Inner projections for two electrons on a 4-sphere

Two electrons on the surface of a 4-sphere in ℝ⁵ have H = −½(∇₁² + ∇₂²) + V, with V = 8/r along the chord r, for unit radius. For a radius of 8 bohr the energy is E/64 hartree. E is the third level of symmetry ³D°, whose states are functions of r times (x₁y₂ − x₂y₁)(z₁ + z₂) + (x₁z₂ − x₂z₁)(y₁ + y₂).

Bounds are rounded outwards (lower ones down, upper ones up). Gaps come from the printed numbers.

Write the state as f(r) times the free state with orbital momenta 1 and 2. On f, H = 7 + K + V, and means ⟨…⟩ have the weight r⁵(4 − r²)³ on [0, 2]. Here Krᵏ = ¼k(k + 12) rᵏ − k(k + 4) rᵏ⁻², so Kr = −5/r + (13/4)r, Kr² = −12 + 7r² and Kr³ = −21r + (45/4)r³. Its levels are 0, 7, 16, 27, 40, … ⟨Krᵏ⟩ = 0 and ⟨r⟩ = 1280/1001 give ⟨r⁻¹⟩ = 64/77, ⟨r²⟩ = 12/7, ⟨r³⟩ = 1024/429, ⟨r⁴⟩ = 24/7, ⟨r⁵⟩ = 12288/2431, ⟨r⁶⟩ = 160/21, ⟨r⁷⟩ = 49152/4199, ⟨r⁸⟩ = 128/7 and ⟨r⁹⟩ = 65536/2261.

Schwarz's inequality gives V ≥ |g⟩⟨g|/⟨g²/V⟩ for any g. Choosing g = (K − ε)f makes this weaker repulsion solvable: it lifts as many of K's levels above ε as the quadratic form G = ⟨fg⟩ + ⟨g²/V⟩ has negative directions. Try f = 1 − (4/3)r² + (3/8)r⁴, with Kf = 16 − (64/3)r² + 6r⁴ and 1/V = r/8:
⟨f²⟩ = ⟨1 − (8/3)r² + (91/36)r⁴ − r⁶ + (9/64)r⁸⟩ = 1 − 32/7 + 26/3 − 160/21 + 18/7 = 1/21
⟨rf²⟩ = ⟨r − (8/3)r³ + (91/36)r⁵ − r⁷ + (9/64)r⁹⟩ = 1280/1001 − 8192/1287 + 7168/561 − 49152/4199 + 9216/2261 = 177920/2909907.
So G = (22240/2909907)(ε − 16)² − (1/21)(ε − 16), negative from 16.000 to 22.231. Hence E − 7 ≥ 22.230.

At ε = 23.21, one of three levels must be lifted:
f = 1 + 16.27r − 26.91r² + 10.22r³
g = −81.35/r + 299.71 − 539.3692r + 436.2111r² − 122.2312r³
⟨fg⟩ ≈ −9.81588
⟨g²/V⟩ ≈ 9.81151.
G ≈ −0.00437 < 0, so E − 7 ≥ 23.21. Bazley's projection on 3, 4, 8, 16 and 32 of K's eigenfunctions gives 23.194, 23.469, 23.5379, 23.54153 and 23.5417111.

Building f from the first n of 1, r, r², …, with Rayleigh–Ritz in the same, encloses E − 7. Gaps are relative to V's shift of this level, about 7.54.
n | lower | upper | gap | time
6 | 23.541700 | 23.541723 | 0.00031% | 30 ms
8 | 23.54171896107 | 23.54171896120 | 1.7×10⁻⁹% | 30 ms
So 30.54171896107 ≤ E ≤ 30.54171896120.